Branching on symmetry in a 2-RDM bound: 6 electrons in 5 orbitals of the cyclopentadienide ion with its C5–H10 bond stretched to 1.70 Å

The cyclopentadienide ion (C₅H₅⁻, SMILES c1cc[cH-]c1, with its heavy atoms numbered from the left), with its C5–H10 bond stretched from 1.09 to 1.70 Å. Bond lengths in Å: C3–C4, C4–C5, C1–C5 1.39. We keep 6 electrons in 5 localized RHF/6-31G orbitals, and freeze the other 30. Filled in the mean field: 1 = σ(C5–H10), 2 = π(C1–C5–C4), 3 = π(C3–C4). Empty: 4 = σ*(C5–H10), 5 = π*(C3–C4–C5).

H = Σ h_pq E_pq + ½ Σ (pq|rs)(E_pq E_rs − δ_qr E_ps), where E_pq = a_p†a_q + b_p†b_q, and a and b annihilate up and down electrons. Our bounds are for this finite model, defined by these rounded integrals, with h_pq = h_qp, (pq|rs) = (qp|rs) = (rs|pq) and all others zero. All energies are in millihartree.
h11 = −1750, h22 = −1724, h33 = −1439, h44 = −1522, h55 = −1221, h14 = −243, h23 = −117, h25 = −97, h35 = 84
(11|11) = 512, (11|22) = 316, (11|33) = 184, (11|44) = 510, (11|55) = 237, (22|22) = 420, (22|33) = 279, (22|44) = 373, (22|55) = 338, (33|33) = 408, (33|44) = 208, (33|55) = 388, (44|44) = 570, (44|55) = 278, (55|55) = 416
(12|12) = 13, (14|14) = 157, (15|15) = 6, (23|23) = 29, (24|24) = 15, (25|25) = 62, (35|35) = 89, (45|45) = 8
(11|14) = −20, (11|23) = 4, (11|25) = 59, (11|35) = −27, (22|14) = 98, (22|23) = 12, (22|25) = 51, (22|35) = −39, (33|14) = 40, (33|23) = 20, (33|25) = −50, (33|35) = 28, (44|14) = 36, (44|23) = 5, (44|25) = 78, (44|35) = −31, (55|14) = 66, (55|23) = 31, (55|25) = −28, (55|35) = −10
(12|13) = −1, (12|15) = 8, (12|24) = 13, (12|34) = −1, (12|45) = 9, (13|15) = −1, (13|24) = −1, (13|45) = −1, (14|23) = 1, (14|25) = 31, (14|35) = −9, (15|24) = 8, (15|34) = −1, (15|45) = 6, (23|25) = −20, (23|35) = −36, (24|34) = −1, (24|45) = 10, (25|35) = 7, (34|45) = −1

We want a narrow window on the energy E of the lowest singlet. Does symmetry help more than further positivity conditions? The variational 2-RDM (two-electron reduced density matrix) lower bound, or bootstrap, is a semidefinite program. Its unknowns are the one- and two-body moments (expectation values), and it minimizes ⟨H⟩ under conditions that the true state meets. The moments that it finds, the minimizer, need not be those of any state. They can be taken real, and averaged over spin rotations and the changes of orbitals' signs that leave H unchanged. We start with the sum rules ⟨N⟩ = 6, ⟨E_pq N⟩ = 6⟨E_pq⟩ and ⟨S²⟩ = 0, and with ⟨O†O⟩ ≥ 0 for every O that removes two electrons (the P condition), adds two (Q) or moves one (G). Our plan from the start is to branch on a symmetry. In the first step we compare that with some cheap conditions, and then we set a target for the gap. At each later step we try further conditions, going on to larger ones, up to a limit, if none gains much. We shortlist them by their results, and from that list keep the cheapest that meets the target, or else the cheapest that gains at least two thirds as much as the best.

For orbital 1, say, n1 = E11, m1 = 2 − n1, S1 is its spin, and z1, s1 and d1 project on zero, single and double occupation. A configuration lists the number of electrons in each orbital. The upper bound comes from a trial state, here the lowest singlet eigenvector, at −5498.603. Its main configurations, with their weights rounded down, are 22200 95.0%, 02220 3.1%, 22002 1.0%, 20202 0.30%, 11211 0.24%, 12210 0.06%. Numbers are computed in floating point unless they are called proved. Proved bounds are rounded outwards. Unproved energies and gains can be off by 1 in their last digit, as we round them so that they add up. Working uses the printed numbers, an expectation value given without working uses the unrounded moments, and a 0 may be a small number rounded.

Step 1. P, Q and G give −5500.020, which leaves a gap of 1.417. We show a few of the moments, rounded, in units of 10⁻⁴. We mostly pick ones that differ a lot from the trial state's, or that a test below depends on.
moment | meaning | trial state | minimizer
d5 | π*(C3–C4–C5) doubly occupied | 141 | 151
m1m2 | holes in σ(C5–H10) times holes in π(C1–C5–C4) | 33 | 85
m2n4 | holes in π(C1–C5–C4) times electrons in σ*(C5–H10) | 42 | 123
n4n5 | electrons in σ*(C5–H10) times electrons in π*(C3–C4–C5) | 48 | 152
S1·S5 | spin correlation of σ(C5–H10) and π*(C3–C4–C5) | 7 | 16
E52² | a pair from π(C1–C5–C4) to π*(C3–C4–C5) | −1124 | −1272
E41E52 | electrons from σ(C5–H10) to σ*(C5–H10) and from π(C1–C5–C4) to π*(C3–C4–C5) | −818 | −927
Against the trial state, the minimizer changes the terms of H that move no electrons by +2.00. Among the others, it saves most on moving a pair from π(C1–C5–C4) to π*(C3–C4–C5) (−0.92), then two electrons from σ(C5–H10) and π(C1–C5–C4) to σ*(C5–H10) and π*(C3–C4–C5) (−0.83), then a pair from σ(C5–H10) to σ*(C5–H10) (−0.56).
With K = n4 + n5 electrons excited, ⟨K(K − 1)⟩/⟨K⟩ would be 1 for double excitations alone. It is 1.03 in the trial state and 1.22 in the minimizer, whose excitations come in larger bunches.

To find the numbered tests, we scan thousands of simple inequalities at the minimizer, and pick a few that it breaks, favouring short ones with a large estimated gain.

(1) W = S4·S5 − 3 S1·S5 vanishes unless π*(C3–C4–C5) has an unpaired electron. If only orbital 4 has one too, W ≥ −¾, and if only 1 has, W ≥ −¾. If both have, W is −½ in the quartet and ½ ± ½√13 in the doublets. So, rounding down, W ≥ −(11/8) s5.
⟨(11/8) s5 + S4·S5 − 3 S1·S5⟩ = (11/8)(27) + (−21) − 3(16) ≈ −32, which is impossible. The trial state gives 6.1. Mixing in 32/38.1 ≈ 84% of the trial state would repair it, so alone it can close at most that much of the gap.

Erdahl's T1 condition is ⟨O†O + OO†⟩ ≥ 0 for any sum O of products of three annihilators. The three-body terms cancel. T2 is like T1, but for products of a creator followed by two annihilators. T2′ extends T2 by letting each of its two squares add its own single annihilators, on any of the same orbitals, to O. Braces limit O to some orbitals. Three sets in braces give the orbitals for each of O's three factors. Doublet or quartet limits O to that spin.
A condition's cost is its number of Lagrange multipliers: one for an equation or inequality, and r(r + 1)/2 for each spin block with r rows, which makes 1000 for P, Q and G. Its least eigenvalue is that of its matrix at the current minimizer, in the moments' units, with a row for each distinct product of operators. Its gain is the rise in the bound when we add it and solve again.
To search for good orbitals for a type of condition, we estimate the gains of many choices, solve with up to three of the most promising, and list the best. Other candidates may just take the orbitals of a numbered test. In all we solve with 9 conditions, and list 6.
condition | cost | least eigenvalue | gain
(1) alone | 1 | – | 0.047
quartet T2 on {1,2,3} | 45 | −14 | 0.164
T2 on {1,2}†{5}{1,2} | 46 | −16 | 0.127
T2′ on {5}†{1,4}{1,4} | 56 | −14 | 0.120
(1) for every choice of orbitals | 60 | – | 0.099
T1 on {2,4}{4,5}{1,3,4} | 199 | −11 | 0.162

Now consider symmetry. Every term of H changes the number of electrons in {1,4} by an even amount, so an eigenstate can be taken to have a definite parity there, which is that of the number of singly occupied orbitals.
{1,4} is even in the trial state, which requires s1 − s4 = 0. The minimizer has ⟨s1 − s4⟩ = 35 − 46 = −11, which shows that it mixes in the other parity.

We can ask that a few orbitals have a positive reduced density matrix, with only the electron numbers and spins that the other orbitals can complete. Its higher moments are new unknowns, shared with any other condition on those orbitals.
We can add the density matrix of such a set with both parities, or branch: solve once with only its even states and once with only its odd ones, and take the lower of the two bounds.
orbitals | both parities | even | odd | gain
{1,4} | −5500.008 | −5499.753 | −5226.887 | 0.267
As planned, we branch on {1,4}, which gains more than the best of the conditions above, though we put a low cap on their cost. The density matrix with both parities already gives 0.012 of that gain. Adding all of T1 instead would gain 1.072 at a cost of 875. The odd branch is already above the trial state, so only the even one needs more work, and its gap is 1.150. We set a target of 0.2. From now on, a density matrix keeps only the states that can occur in that branch.

Step 2.
moment | meaning | trial state | minimizer
z2 | π(C1–C5–C4) empty | 35 | 47
m2n4 | holes in π(C1–C5–C4) times electrons in σ*(C5–H10) | 42 | 104
n4n5 | electrons in σ*(C5–H10) times electrons in π*(C3–C4–C5) | 48 | 110
S2·S4 | spin correlation of π(C1–C5–C4) and σ*(C5–H10) | 6 | 13
E52² | a pair from π(C1–C5–C4) to π*(C3–C4–C5) | −1124 | −1262

The negative eigenvalues of the whole T1 matrix, over spin orbitals, add up to −150 in those units, with most weight on products of the orbitals 245 (22%), 124 (16%), 145 (13%) and 255 (12%). Those of T2 add up to −1515, led by 2†13 (7%), 3†24 (6%), 1†25 (5%) and 2†24 (4%).

(2) The spin of π(C1–C5–C4) can't pair fully with σ(C5–H10) and π*(C3–C4–C5) at once. They have spin j ≤ 1, and its product with a spin ½ is at least −(j + 1)/2. So S2·(S1 + S5) ≥ −s2.
⟨s2 + S1·S2 + S2·S5⟩ = 18 + (−14) + (−16) = −12, which is impossible. The trial state gives 0.5.

(3) The spin of σ*(C5–H10) can couple to π(C1–C5–C4) only while that holds one electron, and S2·S4 is −¾ in a singlet and ¼ in a triplet. So S2·S4 ≤ ¼ s2.
⟨¼ s2 − S2·S4⟩ = ¼(18) − 13 = −8.5, which is impossible. The trial state gives 0.4.

A density matrix has a row for each allowed state. Higher moments are chosen to make the least eigenvalue as large as possible, even where kept conditions share them.
We solve with 11 conditions, and list 7.
condition | cost | least eigenvalue | gain
(3) for every choice of orbitals | 20 | – | 0.137
(2) for every choice of orbitals | 30 | – | 0.145
doublet T2 on {2,5}†{4}{1,2} | 36 | −12 | 0.133
quartet T2 on {1,2,3} | 45 | −12 | 0.105
density matrix of {1,2,5} | 77 | −2.1 | 0.427
T1 on {1,2}{1,4}{2,4,5} | 130 | −15 | 0.296
T2 on {2,5}†{1,4}{2,5} | 172 | −21 | 0.534
We keep the density matrix of {1,2,5}, and the gap falls to 0.723.

Step 3.
moment | meaning | trial state | minimizer
m2n4 | holes in π(C1–C5–C4) times electrons in σ*(C5–H10) | 42 | 97
n4n5 | electrons in σ*(C5–H10) times electrons in π*(C3–C4–C5) | 48 | 101
E41² | a pair from σ(C5–H10) to σ*(C5–H10) | −3504 | −3538
E52² | a pair from π(C1–C5–C4) to π*(C3–C4–C5) | −1124 | −1204
E12E54 | electrons from π(C1–C5–C4) to σ(C5–H10) and from σ*(C5–H10) to π*(C3–C4–C5) | −202 | −222

The negative eigenvalues of T1 add up to −111, led by 245 (19%), 255 (13%), 145 (12%) and 124 (12%). Those of T2 add up to −1029, led by 3†24 (6%), 1†24 (6%), 2†13 (6%) and 5†14 (5%).

(4) This tests the amplitude for moving a pair from σ(C5–H10) to σ*(C5–H10) with the T2 operators u = E54a1, v = E21a1, w = E24a4 and x = E31a1, writing (u,v) for ⟨u†v + vu†⟩.
(u,u) = ⟨n4 − ½ m1n4 + ½ m1n5 − ½ n4n5 − 2 S4·S5⟩ = 697 − ½(1341) + ½(82) − ½(101) − 2(−10) = 37
(v,v) = ⟨½ m2 + z1 − ½ m1m2⟩ = ½(111) + 328 − ½(70) = 348.5
(w,w) = ⟨1 − ½ m2 − n4 + d4 + ½ m2n4⟩ = 10000 − ½(111) − 697 + 335 + ½(97) = 9631
(x,x) = ⟨½ m3 + z1 − ½ m1m3⟩ = ½(226) + 328 − ½(11) = 435.5
(u,v) = ⟨½ E12E54⟩ = ½(−222) = −111
(u,w) = ⟨−½ E41E52 − ½ E51E42⟩ = −½(−895) − ½(−27) = 461
(u,x) = ⟨½ E13E54⟩ = ½(100) = 50
(v,w) = ⟨½ E41²⟩ = ½(−3538) = −1769
(v,x) = ⟨−½ E32 + ½ E32m1⟩ = −½(10) + ½(15) = 2.5
(w,x) = 0
For O = 10u + 8v + w − x, (O,O) = 100(37) + 64(348.5) + 9631 + 435.5 + 160(−111) + 20(461) − 20(50) + 16(−1769) − 16(2.5) − 2(0) = −1813.5, which is impossible. The trial state gives 1244. So alone it can close at most 1813.5/3057.5 ≈ 59% of the gap.

We solve with 10 conditions, and list 5.
condition | cost | least eigenvalue | gain
(4) alone | 1 | – | 0.053
T1 on {1,4}{1,4}{2,5} | 39 | −10 | 0.143
quartet T2 on {2,3,5} | 45 | −3.3 | 0.043
T2 on {2,5}†{1,4}{2,5} | 172 | −15 | 0.195
T2′ on {2,3,5}†{1}{1,4} | 196 | −5.6 | 0.032
We keep T1 on {1,4}{1,4}{2,5}, and the gap falls to 0.580.

Step 4. The unit is now 10⁻⁵.
moment | meaning | trial state | minimizer
z3 | π(C3–C4) empty | 1082 | 1109
m2m3 | holes in π(C1–C5–C4) times holes in π(C3–C4) | 3 | 167
n4n5 | electrons in σ*(C5–H10) times electrons in π*(C3–C4–C5) | 479 | 826
S3·S4 | spin correlation of π(C3–C4) and σ*(C5–H10) | 5 | 24
E41E52 | electrons from σ(C5–H10) to σ*(C5–H10) and from π(C1–C5–C4) to π*(C3–C4–C5) | −8180 | −8676
Against the trial state, the minimizer changes the terms of H that move no electrons by +1.16. Among the others, it saves most on moving two electrons from σ(C5–H10) and π(C1–C5–C4) to σ*(C5–H10) and π*(C3–C4–C5) (−0.36), then a pair from σ(C5–H10) to σ*(C5–H10) (−0.30), then an electron from π(C1–C5–C4) to π*(C3–C4–C5) (−0.28).

The negative eigenvalues of T1 add up to −732, led by 255 (17%), 245 (15%), 355 (14%) and 145 (12%). Those of T2 add up to −7426, led by 5†14 (6%), 2†35 (5%), 1†25 (5%) and 2†13 (4%).

(5) The spin of σ*(C5–H10) can couple to π(C3–C4) only while that holds one electron. So S3·S4 ≤ ¼ s3.
⟨¼ s3 − S3·S4⟩ = ¼(48) − 24 = −12, which is impossible. The trial state gives 2.9.

We solve with 27 conditions, and list 11.
condition | cost | least eigenvalue | gain
density matrix of {3,4} | 15 | −5.9 | 0.004
(5) for every choice of orbitals | 20 | – | 0.004
doublet T2 on {3,5}†{3}{1,4} | 36 | −33 | 0.017
quartet T2 on {2,3,5} | 45 | −20 | 0.028
T2′ on {3,4} | 81 | −12 | 0.002
T2 on {4,5}†{1,2}{1,4} | 126 | −46 | 0.026
T2′ on {4,5}†{4}{1,2} | 146 | −39 | 0.022
T1 on {2,3,4,5} | 220 | −74 | 0.129
doublet T2 on {2,3,5}†{1,4}{2,5} | 300 | −82 | 0.104
T2′ on {2,3,5}†{3}{1,2,4} | 451 | −80 | 0.036
T1 on {2,5}{1,3,4,5}{2,3,4,5} | 510 | −97 | 0.157
We keep T1 on {2,3,4,5}, and the gap falls to 0.451.

Step 5. The unit is now 10⁻⁴.
moment | meaning | trial state | minimizer
n5 | electrons in π*(C3–C4–C5) | 311 | 320
m2n4 | holes in π(C1–C5–C4) times electrons in σ*(C5–H10) | 42 | 55
n4n5 | electrons in σ*(C5–H10) times electrons in π*(C3–C4–C5) | 48 | 61
E41² | a pair from σ(C5–H10) to σ*(C5–H10) | −3504 | −3522
E41E52 | electrons from σ(C5–H10) to σ*(C5–H10) and from π(C1–C5–C4) to π*(C3–C4–C5) | −818 | −869

The negative eigenvalues of T1 add up to −59, led by 145 (17%), 255 (14%), 245 (13%) and 144 (11%). Those of T2 add up to −469, led by 5†14 (9%), 1†14 (6%), 4†14 (6%) and 1†15 (5%).

A triangle inequality says that the probabilities of an occupation pattern on three spin orbitals and of its opposite have a nonnegative sum.
We solve with 17 conditions, and list 9.
condition | cost | least eigenvalue | gain
quartet T2 on {1,4,5} | 45 | −2.9 | 0.008
doublet T2 on {2,3,5}†{1,4}{1,4} | 78 | −2.9 | 0.023
T2′ on {1,2} | 81 | 5.9 | 0.000
density matrices of {1,2,4}, {1,4,5} and {2,3,5} | 115 | −1.3 | 0.124
density matrices of {1,2,4}, {1,4,5}, {2,3,4} and {2,3,5} | 192 | −1.3 | 0.134
all triangle inequalities | 240 | 0.57 | 0.000
T1 on {1,2,4}{1,2,4}{2,3,4,5} | 379 | −4.9 | 0.116
all of T1 | 875 | −10 | 0.213
T2′ on {1,2,3,4,5}†{4}{1,2,4,5} | 1155 | −6.4 | 0.184
We keep all of T1, and the gap falls to 0.238.

Step 6. The unit is now 10⁻⁵.
moment | meaning | trial state | minimizer
n5 | electrons in π*(C3–C4–C5) | 3105 | 3173
m2m3 | holes in π(C1–C5–C4) times holes in π(C3–C4) | 3 | 37
m3n4 | holes in π(C3–C4) times electrons in σ*(C5–H10) | 154 | 222
E41² | a pair from σ(C5–H10) to σ*(C5–H10) | −35041 | −35174
E53² | a pair from π(C3–C4) to π*(C3–C4–C5) | −20584 | −20759

The negative eigenvalues of T2 add up to −1458, led by 4†14 (9%), 1†14 (8%), 5†45 (6%) and 2†24 (5%).

We solve with 10 conditions, and list 6.
condition | cost | least eigenvalue | gain
density matrices of {1,2,4}, {1,4,5} and {2,3,5} | 115 | −2.3 | 0.073
all triangle inequalities | 240 | 5.7 | 0.000
T2′ on {1,4}†{1,4}{2,3,5} | 673 | −9.8 | 0.036
T2′ on {1,2,3,4,5}†{4}{1,2,4,5} | 1155 | −18 | 0.066
doublet T2 on {1,2,3,4}†{1,4}{1,2,4,5} | 1176 | −29 | 0.016
T2 on {1,2,3,4,5}†{4}{1,2,3,4,5} | 1245 | −13 | 0.035
We keep the density matrices of {1,2,4}, {1,4,5} and {2,3,5}, and the gap falls to 0.165.

That meets the target. Without branching, the same additions and the density matrix of {1,4} with both parities would leave 0.172. For comparison, the even branch would leave 0.256 with all of T1 at a cost of 875, or 0.011 with all of T2′ at a cost of 10455.

For the conditions that we kept, the Lagrange multipliers write H as a constant plus terms with nonnegative expectation values (a sum-of-squares certificate, too long to print). Rounding them and the trial state, checking in exact arithmetic and rounding the result outwards proves that the odd branch is at least −5226.887, and that −5498.768 ≤ E ≤ −5498.603.
Evaluating the certificate in the trial state shows where the remaining gap is, rounded so as to add up: 0.024 in Q, 0.072 in G, 0.004 in the density matrix of {1,2,5}, 0.051 in all of T1 and 0.014 in the density matrices of {1,2,4}, {1,4,5} and {2,3,5}. The other conditions have under 0.001 each.